The first heavy-hole miniband of a Ge/SiGe superlattice with ten layers in 32.9 nm

At zero in-plane momentum, a heavy hole's envelope u(z) has H = −(d/dz) p (d/dz) + V, with p = (38.1/m) meV nm² for a relative mass m. These model layers repeat without end:

layer | material | d (nm) | V (meV) | m
1 | Si0.3Ge0.7 | 2 | 210 | 0.22
2 | Ge | 5 | 0 | 0.2
3 | Si0.3Ge0.7 | 1.2 | 210 | 0.22
4 | Ge | 6 | 0 | 0.2
5 | Si0.3Ge0.7 | 1.2 | 210 | 0.22
6 | Ge | 4 | 0 | 0.2
7 | Si0.3Ge0.7 | 2 | 210 | 0.22
8 | Ge | 4 | 0 | 0.2
9 | Si0.3Ge0.7 | 1.5 | 210 | 0.22
10 | Ge | 6 | 0 | 0.2

Enclose miniband 1 for all Bloch vectors, in meV.

All bounds are rounded outwards (lower ones down, upper ones up). Widths, gaps and percentages come from the printed bounds.

A free (Neumann) cut lets u jump, so it can only lower the levels. A hard (Dirichlet) one forces u = 0, and can only raise them. Neither leaves any dependence on the Bloch vector. Cutting all ten interfaces leaves boxes with levels V + p(jπ/d)², from j = 0 if free and j = 1 if hard. Here p ≈ 173.2, 190.5, 173.2, 190.5, 173.2, 190.5, 173.2, 190.5, 173.2, 190.5 and pπ²/d² ≈ 427, 75.2, 1187, 52.2, 1187, 118, 427, 118, 760, 52.2. Rounded outwards, the free levels start 0, 0 and the hard ones 53, 53.

Cutting through the middles of layers 1, 3, 5, 7 and 9 leaves five wells.

between layers | lowest free levels ≥ | lowest hard levels ≤
1 and 3 | 29.697 | 46.172
3 and 5 | 21.365, 88.757 | 36.717
5 and 7 | 38.883 | 64.896
7 and 9 | 40.991 | 62.548
9 and 1 | 24.550 | 33.602, 134.093

Sorted, these put miniband 1 in [21.365, 33.602] and miniband 2 above 24.550, which doesn't separate them.

Each level is certified by a count. A layer's solution with end values u and w gives ⟨H − E⟩ = a(u² + w²) − 2buw, where q = √(|E − V|/p), a = pq cot qd and b = pq/sin qd (hyperbolic if E < V). Adding these forms gives an exact Schur complement, a cyclic matrix in which neighbouring interfaces couple by −b (the last by +b if u is antiperiodic). So the levels below E number Σ ⌊qd/π⌋, over layers with E > V, plus that matrix's negative pivots (Wittrick–Williams).

By Floquet theory the bottom of miniband 1 is the first periodic level. At E = 25.488, with p and q unrounded in the later columns:

layer | E − V | q | qd | a | b
1 | −184.512 | 1.0322 | 2.064 | 184.6083 | 46.1096
2 | 25.488 | 0.3658 | 1.829 | −18.3954 | 72.0684
3 | −184.512 | 1.0322 | 1.239 | 211.5306 | 113.0977
4 | 25.488 | 0.3658 | 2.195 | −50.1559 | 85.8550
5 | −184.512 | 1.0322 | 1.239 | 211.5306 | 113.0977
6 | 25.488 | 0.3658 | 1.463 | 7.5320 | 70.0871
7 | −184.512 | 1.0322 | 2.064 | 184.6083 | 46.1096
8 | 25.488 | 0.3658 | 1.463 | 7.5320 | 70.0871
9 | −184.512 | 1.0322 | 1.548 | 195.6832 | 79.6102
10 | 25.488 | 0.3658 | 2.195 | −50.1559 | 85.8550

From the interface before layer 1, the diagonal is 134.4524, 166.2129, 193.1352, 161.3747, 161.3747, 219.0626, 192.1403, 192.1403, 203.2152, 145.5273 and the corner entry −85.8550. These rounded entries have pivots 134, 150, 159, 80.7, 70.1, 36.5, 57.6, 155, 172, 0.053, of the same signs as the exact ones, so the count is 0 + 0 = 0 and the bottom is above 25.488.

The top of miniband 1 is the first antiperiodic level. At E = 25.543:

layer | E − V | q | qd | a | b
1 | −184.457 | 1.0320 | 2.064 | 184.58444 | 46.11741
2 | 25.543 | 0.3662 | 1.831 | −18.56248 | 72.18384
3 | −184.457 | 1.0320 | 1.238 | 211.51233 | 113.10556
4 | 25.543 | 0.3662 | 2.197 | −50.46106 | 86.09448
5 | −184.457 | 1.0320 | 1.238 | 211.51233 | 113.10556
6 | 25.543 | 0.3662 | 1.465 | 7.42884 | 70.15076
7 | −184.457 | 1.0320 | 2.064 | 184.58444 | 46.11741
8 | 25.543 | 0.3662 | 1.465 | 7.42884 | 70.15076
9 | −184.457 | 1.0320 | 1.548 | 195.66219 | 79.61844
10 | 25.543 | 0.3662 | 2.197 | −50.46106 | 86.09448

From the interface before layer 1, the diagonal is 134.12338, 166.02196, 192.94985, 161.05127, 161.05127, 218.94117, 192.01328, 192.01328, 203.09103, 145.20113 and the corner entry 86.09448. These rounded entries have pivots 134, 150, 158, 80.2, 68.6, 32.6, 40.9, 140, 168, −0.25, of the same signs as the exact ones, so the count is 0 + 1 = 1 and the top is below 25.543.

Bisecting on the same count gives the levels for each choice of cut:

cut at | bottom ≥ | top ≤ | excess over the last row's width | time
every interface | 0 | 53 | 9.7×10⁴% | –
every barrier | 21.365 | 33.602 | 2.2×10⁴% | 0.4 s
middle of layer 1 only | 25.407 | 25.820 | 656% | 0.2 s on average
middle of layer 2 only | 24.51 | 26.98 | 4424% | –
middle of layer 3 only | 23.75 | 27.89 | 7482% | –
middle of layer 4 only | 24.99 | 27.77 | 4992% | –
middle of layer 5 only | 23.32 | 27.47 | 7501% | –
middle of layer 6 only | 24.82 | 26.19 | 2409% | –
middle of layer 7 only | 25.439 | 25.596 | 188% | –
middle of layer 8 only | 25.4812 | 25.5442 | 15% | –
middle of layer 9 only | 25.169 | 25.583 | 658% | –
middle of layer 10 only | 25.430 | 25.640 | 285% | –
no cut | 25.4881 | 25.5427 | – | 0.1 s

The free cut in layer 5 loses about 2.2 at the bottom. Adding γu² just after it and subtracting γu² just before it changes nothing in the uncut crystal, but makes the bound 24.6789 at γ = −41, 25.4853 at γ = −83 and −37.2864 at γ = −170 meV nm. These γ are chosen from the uncut crystal's edge state, as about half, once and twice its p(du/dz)/u ≈ −82.7 there.

With no cut, the bottom is also at most 25.4882 and the top at least 25.5426, so the width lies in [0.0544, 0.0546]. Miniband 2 starts in [27.9456, 27.9457], so the gap above lies in [2.4029, 2.4031].